Levels of the one-dimensional well (1 + 8x²)/(1 + x²)³, from integrals of the potential

On the whole line, H = −d²/dx² − g v(x), with v = (1 + 8x²)/(1 + x²)³. Write its levels as −κ², with κ₁ > κ₂ > …. Bound κ₁ for g = 0.08, 0.25, 0.64, 1.2, 2 and 6, using only integrals of v and its derivatives. Relative errors are in brackets.

Bounds are rounded outwards (lower ones down, upper ones up). Percentages come from the printed numbers.

The Faddeev–Zakharov trace identities say that Σκ = I₁ + m₀, Σκ³ = I₃ − 3m₂, Σκ⁵ = I₅ + 5m₄ and Σκ⁷ = I₇ − 7m₆. The I are the Korteweg–de Vries integrals below, and mₙ = −∫₀^∞ kⁿ ln|t(k)| dk/π, where t is the transmission amplitude. Since |t| ≤ 1, the mₙ are moments of a positive measure, and dropping them gives bounds that alternate in direction.

Here v′ = −2x(16x² − 5)/(1 + x²)⁴ and v″ = 2(5 − 83x² + 80x⁴)/(1 + x²)⁵. Over the whole line, and enclosed in interval arithmetic,
∫v = 11π/8 ≈ 4.319690
∫v² = 367π/256 ≈ 4.5037676
∫v³ = 58779π/32768 ≈ 5.635366
∫v⁴ = 1249235π/524288 ≈ 7.485557
∫v′² = 665π/512 ≈ 4.080389
∫vv′² = 89199π/65536 ≈ 4.275924
∫v″² = 4743π/256 ≈ 58.20537

I₁ = (1/4)∫gv ≈ 1.079922g
I₃ = (3/16)∫g²v² ≈ 0.8444564g²
I₅ = (5/32)∫(g³v³ − g²v′²/2) ≈ 0.8805259g³ − 0.3187804g²
I₇ = (35/256)∫(g⁴v⁴ − 2g³vv′² + g²v″²/5) ≈ 1.023416g⁴ − 1.169198g³ + 1.591553g²

For g ≤ 0.64 there is exactly one level: I₁ > 0 requires one, a wall at x = 0 removes at most one, and a validated node count finds none on either side of it. So κ₁ lies above I₁ and I₅^(1/5) (if I₅ > 0), and below I₃^(1/3) and I₇^(1/7). Cauchy–Schwarz does better: m₂² ≤ m₀m₄ raises the lower bound, and m₄² ≤ m₂m₆ lowers the upper one. Errors are measured from the middle of the node count's interval.
- g = 0.08: the four integrals are about 0.0863938, 0.00540452, −0.00158937 and 0.00962923. So κ₁ is above 0.086 (40%), and below 0.176 (23%) and 0.516 (260%). Cauchy–Schwarz leaves 0.093 (35%) to 0.173 (21%), and node counting gives 0.1431 < κ₁ < 0.1432.
- g = 0.25: the four integrals are about 0.269981, 0.0527785, −0.00616556 and 0.0852011. So κ₁ is above 0.269 (25%), and below 0.376 (5.2%) and 0.704 (97%). Cauchy–Schwarz leaves 0.306 (14%) to 0.371 (3.8%), and node counting gives 0.3574 < κ₁ < 0.3575.
- g = 0.64: the four integrals are about 0.691150, 0.345889, 0.100252 and 0.517103. So κ₁ is above 0.6911 (0.47%) and 0.631 (9.1%), and below 0.7020 (1.1%) and 0.911 (31%). Cauchy–Schwarz leaves 0.6928 (0.23%) to 0.6967 (0.34%), and node counting gives 0.69436 < κ₁ < 0.69437.

With any number of levels, κ₁³ ≤ I₃, κ₁⁷ ≤ I₇ and κ₁² ≥ I₅/I₃. If κ₁³ has to exceed I₃/2, then κ₁⁵ + (I₃ − κ₁³)^(5/3) ≥ I₅ is stronger.
- g = 1.2: the four integrals are about 1.29591, 1.21602, 1.06250 and 2.39362. So κ₁ is below 1.068 (2.7%) and 1.133 (8.9%), and above 0.93 (11%) and 0.995 (4.3%). As I₁ exceeds the best upper bound, there are at least two levels. Node counting gives 1.0399 < κ₁ < 1.0400, and numerically κ ≈ 1.040 and 0.3600, whose cubes make up 96% of I₃.
- g = 2: the four integrals are about 2.15984, 3.37783, 5.76909 and 13.3873. So κ₁ is below 1.501 (5.9%) and 1.449 (2.3%), and above 1.30 (8.2%) and 1.393 (1.7%). As I₁ exceeds the best upper bound, there are at least two levels. Node counting gives 1.4167 < κ₁ < 1.4168, and numerically κ ≈ 1.417 and 0.7832, whose cubes make up 98% of I₃.
- g = 6: the four integrals are about 6.47953, 30.4004, 178.718 and 1131.10. So κ₁ is below 3.13 (18%) and 2.731 (3.3%), and above 2.42 (8.4%). As I₁ exceeds twice the best upper bound, there are at least three levels. Node counting gives 2.6425 < κ₁ < 2.6426, and numerically κ ≈ 2.643, 2.168, 1.163 and 0.5214, whose cubes make up 99.9% of I₃.